The two lowest [3,1]S° levels of four electrons on a many-valley donor of charge 6, by Lehmann's method

In an isotropic effective-mass model, four electrons with spin and valley labels are bound to a fixed charge Z = 6. In the continuum and in effective hartree, H = Σᵢ(pᵢ²/2 − 6/rᵢ) + Σᵢ<ⱼ 1/rᵢⱼ. The sector [3,1]S° has an orbital function of Young symmetry [3,1] (three electrons can share an orbital, but not four), L = 0 and odd parity, with multiplets at E₁ ≤ E₂ ≤ …. Enclose E₁ and E₂.

Bounds and ranges are rounded outwards (lower ends down, upper ends up), with c and η rounded up. Gaps and the last table's ranges come from the printed numbers.

For a large nuclear charge Z, first-order perturbation theory gives:
order as Z → ∞ | configuration | energy | at Z = 6
1 | 1s2p²3p | −(29/36)Z² + 0.9500Z | −23.30
2 | 1s2p²4p | −(25/32)Z² + 0.8348Z | −23.12
3 | 1s2p²5p | −(77/100)Z² + 0.7771Z | −23.06

Lehmann's method needs a proved count of the [3,1]S° levels below some ρ. Bazley's inequality 1/r₁₂ ≥ P(P r₁₂ P)⁻¹P gives solvable Hamiltonians below H, where P projects on pairs from a set of hydrogenic and compact Slater-type orbitals. All omitted orbitals of each l are lowered to the first of them (marked ≥) and feel no repulsion, so the lowest state that uses one is infinitely degenerate, and caps every bound.
orbitals | states | cap (core + omitted orbitals) | E₁ ≥ | E₂ ≥ | E₃ ≥
no repulsion | – | – | −29 | −28.125 | −27.72
1s, 2p–5p | 24 | [1,1]P° + ≥3d, ≥3d at −25.338 | −25.338 | −25.338 | −25.338
1s, 2p–7p, 3d + 5 compact | 1896 | [2,1]Pᵉ + ≥8p at −23.807 | −24.170 | −23.861 | −23.807
1s, 2p–9p, 3d + 5 compact | 3600 | [2,1]Pᵉ + ≥10p at −23.705 | −24.170 | −23.861 | −23.731
1s, 2p–9p, 3d + 9 compact | 8710 | [2,1]Pᵉ + ≥10p at −23.683 | −24.144 | −23.838 | −23.709
1s, 2p–9p, 3d + 14 compact | 19540 | [2,1]Pᵉ + ≥10p at −23.674 | −24.132 | −23.828 | −23.700
1s, 2p–9p, 3d + 25 compact | 90452 | [2,1]Pᵉ + ≥10p at −23.665 | −24.120 | −23.818 | −23.690

From above, 500 Gaussians exp(−Σ aᵢⱼ rᵢ·rⱼ) times u·(v × w), with u, v and w linear in the rᵢ, projected on [3,1]S°, give E₁ ≤ −24.10294 and E₂ ≤ −23.7998. E₁ and E₂ are at least 0.28 apart; E₂ and E₃ are at least 0.10 apart. So exactly two levels lie below ρ = −23.690.

If (H − x)(H − ρ)/(H + c) is negative on a j-dimensional trial space, with H + c > 0, at least j levels lie between x and ρ. For normalized Ritz vectors ψᵢ with values Uᵢ, the inverse is needed only on Rᵢ = (H − Uᵢ)ψᵢ, and only from above (Goerisch). Split H into kinetic and potential energy, T + V. In this sector H ≥ −24.12, so a dilation gives 0.88T + V ≥ −24.12/0.88. Hence H + c ≥ 0.12(T + 4) for c = 27.89 ≥ 0.12 × 4 + 24.12/0.88. Heat kernels then give a matrix η ≥ ⟨Rᵢ,(T + 4)⁻¹Rⱼ⟩. As (ρ + c)/0.12 ≤ 35.0, level i loses about 35.0ηᵢᵢ/(ρ − Uᵢ) while that is well below the spacings. Otherwise a higher vector's loss can drag down the levels beneath it. The proved bounds solve the whole 2×2 problem, in ball arithmetic.
15 Gaussians (3.2 s): U = −23.956, −23.649. The last isn't below ρ, so this count gives no lower bound.
50 Gaussians (19 s):
  U₁ = −24.088, ‖R₁‖² = 77.1, η₁₁ = 0.0102, proved E₁ ≥ −25.84
  U₂ = −23.7856, ‖R₂‖² = 77.6, η₂₂ = 0.0112, proved E₂ ≥ −24.82
180 Gaussians (180 s):
  U₁ = −24.1020, ‖R₁‖² = 21.9, loss ≈ 35.0 × 8.14×10⁻⁴/0.412 = 0.069, proved E₁ ≥ −24.1738
  U₂ = −23.798, ‖R₂‖² = 23.4, loss ≈ 35.0 × 8.26×10⁻⁴/0.108 = 0.27, proved E₂ ≥ −24.045
500 Gaussians (1300 s):
  U₁ = −24.10294, ‖R₁‖² = 6.18, loss ≈ 35.0 × 7.03×10⁻⁵/0.413 = 0.0060, proved E₁ ≥ −24.10891
  U₂ = −23.7998, ‖R₂‖² = 7.01, loss ≈ 35.0 × 8.07×10⁻⁵/0.110 = 0.026, proved E₂ ≥ −23.8254

Lower bounds with 500 Gaussians, and gaps relative to binding energies of about 0.634 and 0.331:
method | E₁ | E₂
comparison Hamiltonian | −24.120 (2.7%) | −23.818 (5.5%)
Lehmann without the weight 1/(H + c) | −87.7 (10000%) | −39.1 (4600%)
one vector, ρ = the next comparison level | −24.11127 (1.3%) | −23.8254 (7.7%)
one vector, ρ = the bound just proved for the level above | −24.11147 (1.3%) | −23.8254 (7.7%)
both vectors together | −24.10891 (0.94%) | −23.8254 (7.7%)
For E₁, moving ρ from −23.818 to −23.690 by including the higher vector narrows the gap by a factor of 1.4.

Only a core of unnatural parity couples with a free electron to S°. The [3,1]S° continuum starts at the lowest [2,1]Pᵉ level of three electrons, which a separate calculation puts in [−23.4693, −23.4691]. The best enclosures follow, with each binding energy also written as 4.5/ν². The last two columns are the trial states', and uncertified.
i | Eᵢ | Eᵢ − E₁ | binding | ν | ⟨Σrᵢ⟩ | repulsion
1 | [−24.10891, −24.10294] | 0 | [0.6336, 0.6399] | [2.651, 2.666] | 5.77 | 4.096
2 | [−23.818, −23.7998] | [0.284, 0.310] | [0.330, 0.349] | [3.59, 3.70] | 8.97 | 3.644